Band minimum with Rashba spin–orbit coupling, in a centred rectangular lattice with plane group c2mm

A spin-½ particle in the infinite plane has H = p² + 0.8 p₁σy − 0.8 p₂σx + V, where p₁ and p₂ are the components of −i∇ along ∇x and across it (on the side of ∇y), and

V = −1.5 C₁ − C₂
C₁ = cos x cos y
C₂ = cos 2x

The coordinates are the phases bᵢ·r of the conventional cell's reciprocal basis, so ∇² = ∂x² + 2∂y², with energies in units of ħ²b₁²/2m. Reciprocal vectors G = (h, j) have integer entries with h + j even, and |G|² = h² + 2j². Bound its least energy E₁ over all Bloch vectors.

Bounds are rounded outwards (lower ones down, upper ones up), and squared distances are rounded up. Percentages come from the printed numbers.

Term by term, V ≥ v = −(1.5×1 + 1×1) = −2.5. First bound E₀, the least energy of p² + V, whose eigenfunction is positive and so fully symmetric.

function | t = p² | mean square
f₁ = 1 | 0 | 1
f₂ = cos x cos y | 3 | 1/4
f₃ = cos 2x | 4 | 1/2
f₄ = cos 2y | 8 | 1/2
f₅ = cos 3x cos y | 11 | 1/4
f₆ = cos 2x cos 2y | 12 | 1/4

C₁f₁ = f₂
C₂f₁ = f₃
Vf₁ = −1.5 f₂ − f₃
C₁f₂ = (1/4) f₁ + (1/4) f₃ + (1/4) f₄ + (1/4) f₆
C₂f₂ = (1/2) f₂ + (1/2) f₅
Vf₂ = −0.375 f₁ − 0.5 f₂ − 0.375 f₃ − 0.375 f₄ − 0.5 f₅ − 0.375 f₆

Orthogonal to f₁ and f₂, p² + V ≥ t + v ≥ 4 − 2.5 = 1.5. So E = −0.552 is a lower bound if the Schur complement of p² + V − E on f₁ and f₂ is nonnegative. Each other function lowers that by at most the product of its couplings over t + v − E, which leaves [[a, b], [b, c]], with
a = 0.552 − 0.5/2.052 ≥ 0.3083
c = 0.763 − 0.0703125/2.052 − 0.0703125/6.052 − 0.0625/9.052 − (9/256)/10.052 ≥ 0.7067
|b| = |−0.375 − 0.1875/2.052| ≤ 0.4664
As a > 0 and ac ≥ b², E₀ ≥ −0.552. From above, f₁ + u f₂ has energy (−0.75 u + 0.625 u²)/(1 + 0.25 u²), and u = 0.55 gives E₀ ≤ −0.207. More functions give −0.3741 ≤ E₀ ≤ −0.3740.

Without V the least energy is min [p² − 0.8 |p|] = −0.16, so E₁ ≥ −2.660. Multiplying the minimizing spinor plane wave by that eigenfunction gives E₁ ≤ E₀ − 0.16 ≤ −0.534. Completing squares, H = (p₁ + 0.4σy)² + (p₂ − 0.4σx)² − 0.32 + V. A gauge field, even a matrix one, can't bring the kinetic energy below that of the spinor's modulus, so this diamagnetic inequality gives E₁ ≥ E₀ − 0.32 ≥ −0.695. Or give a share s of p² to the spin terms and the rest to V, and add the two parts' least energies. These rows include the best of s = 0.1, 0.2, …, 0.9:

s | spin part ≥ | lattice part ≥ | E₁ ≥
0.2 | −0.800 | −0.475 | −1.275
0.4 | −0.400 | −0.630 | −1.030
0.6 | −0.267 | −0.882 | −1.149

V's symmetries, with the spin turned to match, and time reversal leave 1/4 of the zone, a quadrilateral with corners Γ = (0, 0), (1, 0), (1, 1/4) and (0, 3/4). Keep 86 spinor waves, and use H ≥ p² − 0.8 |p| − 2.5 on the rest, with |p| ≥ |G| − max |k|, in a Schur complement at energy 1.2, to get a lower matrix. Cut the domain into cells, and let μ be the lower matrix's least eigenvalue at k, which is at most the lowest band there. For any point c, μ − |k − c|² is concave in k, so its least value at the corners bounds the whole cell. With rounded entries, eight triangles give E₁ ≥ −0.651:

corners | μ there | c | squared distance to c | least difference
Γ, (1/4, 1/4), (0, 3/8) | −0.472, −0.578, −0.573 | (0.08, 0.25) | 0.132, 0.029, 0.038 | −0.611
Γ, (1/2, 0), (1/2, 1/8) | −0.472, −0.575, −0.571 | (0.35, 0.05) | 0.128, 0.028, 0.034 | −0.605
Γ, (1/2, 1/8), (1/2, 1/2) | −0.472, −0.571, −0.443 | (0.27, 0.23) | 0.179, 0.075, 0.199 | −0.651
(0, 3/8), (1/2, 1/2), (0, 3/4) | −0.573, −0.443, −0.408 | (0.11, 0.45) | 0.024, 0.158, 0.193 | −0.601
(1/4, 1/4), (1/2, 1/2), (0, 3/8) | −0.578, −0.443, −0.573 | (0.17, 0.34) | 0.023, 0.161, 0.032 | −0.605
(1/2, 0), (1, 0), (1/2, 1/8) | −0.575, −0.385, −0.571 | (0.56, 0.05) | 0.009, 0.199, 0.015 | −0.586
(1/2, 1/8), (1, 0), (1, 1/4) | −0.571, −0.385, −0.408 | (0.61, 0.15) | 0.014, 0.198, 0.173 | −0.585
(1/2, 1/8), (1, 1/4), (1/2, 1/2) | −0.571, −0.408, −0.443 | (0.57, 0.23) | 0.027, 0.186, 0.151 | −0.598

Ritz's value at about (0, 0.293), found by the bisection below, gives E₁ ≤ −0.580424. The slack is the distance to the best upper bound, as a share of E₀ − E₁ ≈ 0.206. Now bisect the worst cell repeatedly, each half keeping its parent's bound if that is better. Here the corner values and distances aren't rounded.

method | E₁ ≥ | slack | time
diamagnetic | −0.695 | 56% | –
sharing, s = 0.4 | −1.030 | 218% | –
two triangles | −0.847 | 129% | 9 ms
eight triangles | −0.646 | 32% | 49 ms
30 triangles | −0.5876 | 3.5% | 0.2 s
120 triangles | −0.580442 | 0.0087% | 0.9 s

So −0.580442 ≤ E₁ ≤ −0.580424. At Γ the band is at least −0.472, so the minimum isn't there. The spin terms gain between 1.28 and 1.30 times what they do without V. At other couplings:

spin–orbit terms times | E₀ − E₁ | without V | a near-best k
0.5 | [0.050, 0.051] | 0.040 | (0.002, 0.14)
1 | [0.206, 0.207] | 0.160 | (0, 0.29)
1.5 | [0.477, 0.478] | 0.360 | (0.0005, 0.47)